28 free fermions in a polyomino of 16 squares

· · · A B ·
C D E F G H
I J K L · ·
M N O P · ·

A to P are unit squares. Spinless fermions fill the lowest 28 levels λₙ of the continuum −∇² in their union, which has hard walls. Bound each level and the total energy. How sharp is Yang's inequality?

Bounds are rounded outwards (lower ones down, upper ones up). Gaps and percentages come from the printed bounds.

With area 16, the Li–Yau bound on the sum is 2π×28²/16 ≥ 307.8. Cutting the region into rectangles, and freeing each side that isn't entirely wall, lowers every level. A rectangle's levels are π² times the sum of (half-waves/length)² along x and y:

piece | size | hard on | levels/π²
ABFG | 2×2 | top | 0 + (1/4)² = 1/16; (1/2)² + (1/4)² = 5/16; 0 + (3/4)² = 9/16; (1/2)² + (3/4)² = 13/16; 1 + (1/4)² = 17/16; 0 + (5/4)² = 25/16; 1 + (3/4)² = 25/16; (1/2)² + (5/4)² = 29/16; (3/2)² + (1/4)² = 37/16; too high: 1 + (5/4)² = 41/16
CDEIJKMNO | 3×3 | left, bottom, top | (1/6)² + (1/3)² = 5/36; (1/2)² + (1/3)² = 13/36; (1/6)² + (2/3)² = 17/36; (1/2)² + (2/3)² = 25/36; (5/6)² + (1/3)² = 29/36; (1/6)² + 1 = 37/36; (5/6)² + (2/3)² = 41/36; (1/2)² + 1 = 5/4; (7/6)² + (1/3)² = 53/36; (5/6)² + 1 = 61/36; (1/6)² + (4/3)² = 65/36; (7/6)² + (2/3)² = 65/36; (1/2)² + (4/3)² = 73/36; (7/6)² + 1 = 85/36; (3/2)² + (1/3)² = 85/36; too high: (5/6)² + (4/3)² = 89/36
H | 1×1 | right, bottom, top | (1/2)² + 1 = 5/4; too high: (3/2)² + 1 = 13/4
LP | 1×2 | right, bottom | (1/2)² + (1/4)² = 5/16; (1/2)² + (3/4)² = 13/16; (1/2)² + (5/4)² = 29/16; (3/2)² + (1/4)² = 37/16; too high: (3/2)² + (3/4)² = 45/16

Hard partitions raise every level:

piece | size | levels/π²
AB, GH | 2×1 | (1/2)² + 1 = 5/4; 1 + 1 = 2; too high: (3/2)² + 1 = 13/4
CDEFIJKLMNOP | 4×3 | (1/4)² + (1/3)² = 25/144; (1/2)² + (1/3)² = 13/36; (1/4)² + (2/3)² = 73/144; (3/4)² + (1/3)² = 97/144; (1/2)² + (2/3)² = 25/36; (3/4)² + (2/3)² = 145/144; (1/4)² + 1 = 17/16; 1 + (1/3)² = 10/9; (1/2)² + 1 = 5/4; 1 + (2/3)² = 13/9; (3/4)² + 1 = 25/16; (5/4)² + (1/3)² = 241/144; (1/4)² + (4/3)² = 265/144; 1 + 1 = 2; (5/4)² + (2/3)² = 289/144; (1/2)² + (4/3)² = 73/36; (3/4)² + (4/3)² = 337/144; (3/2)² + (1/3)² = 85/36; (5/4)² + 1 = 41/16; (3/2)² + (2/3)² = 97/36; 1 + (4/3)² = 25/9; (1/4)² + (5/3)² = 409/144; (1/2)² + (5/3)² = 109/36; (7/4)² + (1/3)² = 457/144; too high: (3/2)² + 1 = 13/4

Crouzeix–Raviart levels μₙ on triangles of diameter at most h give 1/λₙ ≤ 1/μₙ + (0.1893h)² (Liu). This proves λ₃₁ ≥ 30.4, which lets the Lehmann–Goerisch method turn 30 piecewise polynomial Ritz functions into lower bounds. Level by level, there are four lower bounds and two upper ones:

n | ≥ cut | ≥ enclosing 6×4 box | ≥ Liu | ≥ Lehmann | ≤ Ritz | ≤ partitioned
1 | 0.61 | 0.89 | 1.67 | 1.67986 | 1.67988 | 1.72
2 | 1.37 | 1.71 | 3.30 | 3.31918 | 3.31919 | 3.57
3 | 3.08 | 2.74 | 4.27 | 4.29023 | 4.29024 | 5.01
4 | 3.08 | 3.08 | 5.12 | 5.14124 | 5.14125 | 6.65
5 | 3.56 | 3.56 | 6.65 | 6.67028 | 6.67029 | 6.86
6 | 4.66 | 4.93 | 6.86 | 6.88470 | 6.88471 | 9.94
7 | 5.55 | 5.00 | 9.42 | 9.48334 | 9.48336 | 10.49
8 | 6.85 | 5.82 | 10.15 | 10.21990 | 10.21992 | 10.97
9 | 7.95 | 6.64 | 10.53 | 10.59980 | 10.59981 | 12.34
10 | 8.01 | 6.85 | 10.73 | 10.79462 | 10.79463 | 12.34
11 | 8.01 | 7.47 | 11.88 | 11.95171 | 11.95173 | 12.34
12 | 10.14 | 8.01 | 13.13 | 13.21052 | 13.21054 | 14.26
13 | 10.48 | 9.32 | 14.49 | 14.59198 | 14.59200 | 15.43
14 | 11.24 | 9.93 | 14.87 | 14.96637 | 14.96639 | 16.52
15 | 12.33 | 10.14 | 15.94 | 16.04683 | 16.04685 | 18.17
16 | 12.33 | 10.48 | 16.71 | 16.83313 | 16.83315 | 19.74
17 | 14.53 | 10.96 | 17.95 | 18.11671 | 18.11674 | 19.74
18 | 15.42 | 12.33 | 19.26 | 19.45031 | 19.45039 | 19.74
19 | 15.42 | 12.33 | 19.60 | 19.73920 | 19.73921 | 19.81
20 | 16.72 | 12.40 | 19.71 | 19.87037 | 19.87041 | 20.02
21 | 17.82 | 14.05 | 21.53 | 21.73123 | 21.73132 | 23.10
22 | 17.82 | 14.25 | 21.89 | 22.14010 | 22.14023 | 23.31
23 | 17.88 | 15.42 | 23.14 | 23.39858 | 23.39870 | 25.30
24 | 17.88 | 15.69 | 24.17 | 24.45045 | 24.45067 | 26.60
25 | 20.01 | 15.90 | 25.14 | 25.37089 | 25.37138 | 27.42
26 | 22.82 | 16.51 | 26.20 | 26.49490 | 26.49547 | 28.04
27 | 22.82 | 16.72 | 27.09 | 27.37652 | 27.37760 | 29.89
28 | 23.30 | 17.88 | 27.59 | 27.97368 | 27.97427 | 31.33

Below, bracketing sums the cut and partitioned columns, and the finer Liu row and the last row sum theirs. The other rows are separate runs. Rows with a polynomial degree use Lehmann–Goerisch and Ritz, on meshes that are plain or graded towards the re-entrant corners. Liu's totals are compared with the last upper bound.

method | size | total ≥ | total ≤ | gap/upper | time
bracketing | 4 and 3 pieces | 331 | 471 | 30% | –
Liu, h = 0.35 | 728 edges | 383.1 | – | 11% | 0.2 s
Liu, h = 0.088 | 12128 edges | 428.9 | – | 0.90% | 4.3 s
degree 2 | 217 functions | no bound, as Ritz value 30 is 31.09 | 449.1 | – | 30 ms
degree 3 | 517 functions | 427.1 | 433.8 | 1.5% | 0.1 s
degree 3, graded | 823 functions | 429.5 | 433.4 | 0.90% | 0.2 s
degree 5, graded | 3241 functions | 432.7966 | 432.8004 | 0.00088% | 0.6 s

In the plane, Yang's second inequality limits each level to three times the mean of those before it. For n = 2 to 28, the Ritz values make that at most 5.04, 7.50, 9.29, 10.9, 12.7, 14.0, 16.1, 17.9, 19.5, 20.8, 22.2, 23.6, 25.2, 26.6, 28.0, 29.4, 30.9, 32.4, 33.8, 35.1, 36.6, 37.9, 39.3, 40.7, 42.2, 43.6, 45.0. It comes closest at n = 7, where Lehmann's bound is 68% of the limit.